The order of the levels of a one-electron model of Am²⁵⁺

In the continuum in three dimensions, H = −½∇² + V(r) in atomic units, with V(r) = −(26 + 69/(1 + 5.6(e^(1.4r) − 1)))/r. The parameters are round model values. A level's label starts with its number of radial nodes plus ℓ + 1. In what order do the bound levels come, as 70 spin-½ particles fill them, and how short a proof does each step have?

Bounds are rounded outwards (lower ones down, upper ones up), and each staircase's heights away from the curve that it bounds, sometimes with an extra margin. Gaps between levels come from the printed numbers.

At a fixed energy ε, w = √r times the radial function obeys w″ = Qw in the variable ln r, with Q = (ℓ + ½)² + 2r²(V − ε). By Sturm's theorem its zeros count the sector's levels below ε, and raising Q can only remove zeros. So a staircase above Q can prove that one level is below ε, and a staircase below Q that the next is above. The table lists consecutive levels from a validated integration, leaving out the deepest, with the running number of states. It then gives the gap to the next level, between the middles of their intervals and relative to the lower one's binding energy, a separating ε, and the fewest steps found for the two staircases, with at most 60 each and round radii.

level | E between | states | gap | ε | steps
4s | −89.75 and −89.74 | 30 | 5.3% | – | none found
4p | −85.02 and −85.01 | 36 | 10% | – | none found
4d | −76.19 and −76.18 | 46 | 15% | −70 | 29 + 11
4f | −64.59 and −64.58 | 60 | 35% | −58 | 13 + 16
5s | −41.95 and −41.94 | 62 | 5.4% | – | none found
5p | −39.69 and −39.68 | 68 | 10% | – | none found
5d | −35.54 and −35.53 | 78 | 15% | −32 | 28 + 29
5f | −30.29 and −30.28 | 92 | 17% | −27 | 18 + 8
5g | −25.01 and −25.00 | 110 | 8.5% | – | none found
6s | −22.89 and −22.88 | 112 | – | – | –
In this model the 70 particles leave eight places free in 5d.

Two of these pairs of staircases are written out below. On a step of height ±k², let a be k times its length in ln r. Then y = w′/w becomes k(y + k tanh a)/(k + y tanh a) for +k², and k(y − k tan a)/(k + y tan a) for −k². A finite first step starts w at y = k, and the last step adds a zero if it's entered with y < −k. A wall is an infinitely high step, which starts w at zero or ends the count. Each row gives the radius where a step ends, its height (proved in interval arithmetic), a, the new y and the zeros so far. The proof itself uses unrounded a and y.

For 4f < −58, Q = 12.25 − 52r + 116r² − 690r/(28e^(1.4r) − 23), and a staircase above Q must give at least one zero:
r | height | a | y | zeros
0.066 | 12.26 | – | 3.501 | 0
0.099 | 3.42 | 0.7498 | 2.123 | 0
0.125 | 0.79 | 0.2073 | 1.549 | 0
0.15 | −0.76 | 0.1589 | 1.097 | 0
0.175 | −1.9 | 0.2125 | 0.6822 | 0
0.205 | −2.75 | 0.2624 | 0.2133 | 0
0.3 | −3.42 | 0.7042 | −1.237 | 0
0.34 | −2.65 | 0.2038 | −1.866 | 0
0.39 | −1 | 0.1372 | −2.699 | 0
0.45 | 1.85 | 0.1946 | −3.940 | 0
0.55 | 8.62 | 0.5892 | −8.240 | 0
0.82 | 38.94 | 2.492 | 6.891 | 1
∞ | wall | – | – | 1

For 5s > −58, Q = 0.25 − 52r + 116r² − 690r/(28e^(1.4r) − 23), and a staircase below Q must give at most four zeros:
r | height | a | y | zeros
0.00076 | 0.1 | – | 0.3162 | 0
0.00185 | −0.1 | 0.2813 | 0.1744 | 0
0.0034 | −0.4 | 0.3849 | −0.07356 | 0
0.0051 | −0.7 | 0.3392 | −0.3806 | 0
0.0073 | −1.1 | 0.3761 | −0.9278 | 0
0.0115 | −1.8 | 0.6097 | −3.608 | 0
0.0265 | −4.1 | 1.690 | 0.8368 | 1
0.035 | −5.2 | 0.6344 | −0.6624 | 1
0.048 | −6.8 | 0.8236 | −4.792 | 1
0.095 | −11 | 2.264 | −0.2923 | 2
0.125 | −12.8 | 0.9819 | −6.435 | 2
0.43 | −15.9 | 4.926 | 1.414 | 4
0.51 | −11.3 | 0.5736 | −0.5960 | 4
0.6 | −6.4 | 0.4111 | −1.893 | 4
0.72 | 0.9 | 0.1730 | −2.630 | 4
∞ | 13.6 | – | k ≈ 3.688 | 4

For 5f < −27, Q = 12.25 − 52r + 54r² − 690r/(28e^(1.4r) − 23), and a staircase above Q must give at least two zeros:
r | height | a | y | zeros
0.059 | 12.3 | – | 3.507 | 0
0.087 | 3.9 | 0.7670 | 2.228 | 0
0.11 | 1.2 | 0.2570 | 1.656 | 0
0.125 | −0.6 | 0.09902 | 1.303 | 0
0.145 | −1.7 | 0.1935 | 0.8758 | 0
0.165 | −3 | 0.2238 | 0.4318 | 0
0.185 | −4.1 | 0.2317 | −0.04364 | 0
0.21 | −5.1 | 0.2862 | −0.7124 | 0
0.245 | −6.2 | 0.3838 | −1.942 | 0
0.36 | −7.5 | 1.054 | 27.27 | 1
0.56 | −10 | 1.397 | 0.1842 | 1
0.63 | −8.8 | 0.3494 | −0.8768 | 1
0.71 | −6.7 | 0.3094 | −1.911 | 1
0.79 | −3.9 | 0.2108 | −2.944 | 1
0.9 | 1 | 0.1304 | −4.551 | 1
1.05 | 9.9 | 0.4850 | −8.987 | 1
1.5 | 50.8 | 2.542 | 7.936 | 2
∞ | wall | – | – | 2

For 5g > −27, Q = 20.25 − 52r + 54r² − 690r/(28e^(1.4r) − 23), and a staircase below Q must give no zeros:
r | height | a | y | zeros
0.175 | 3.35 | – | 1.830 | 0
0.23 | 0.99 | 0.2719 | 1.407 | 0
0.28 | −0.56 | 0.1472 | 1.014 | 0
0.34 | −1.82 | 0.2619 | 0.5427 | 0
0.64 | −2.72 | 1.043 | −1.462 | 0
0.78 | −0.6 | 0.1532 | −2.232 | 0
1 | 3.63 | 0.4734 | −2.881 | 0
∞ | 14.62 | – | k ≈ 3.824 | 0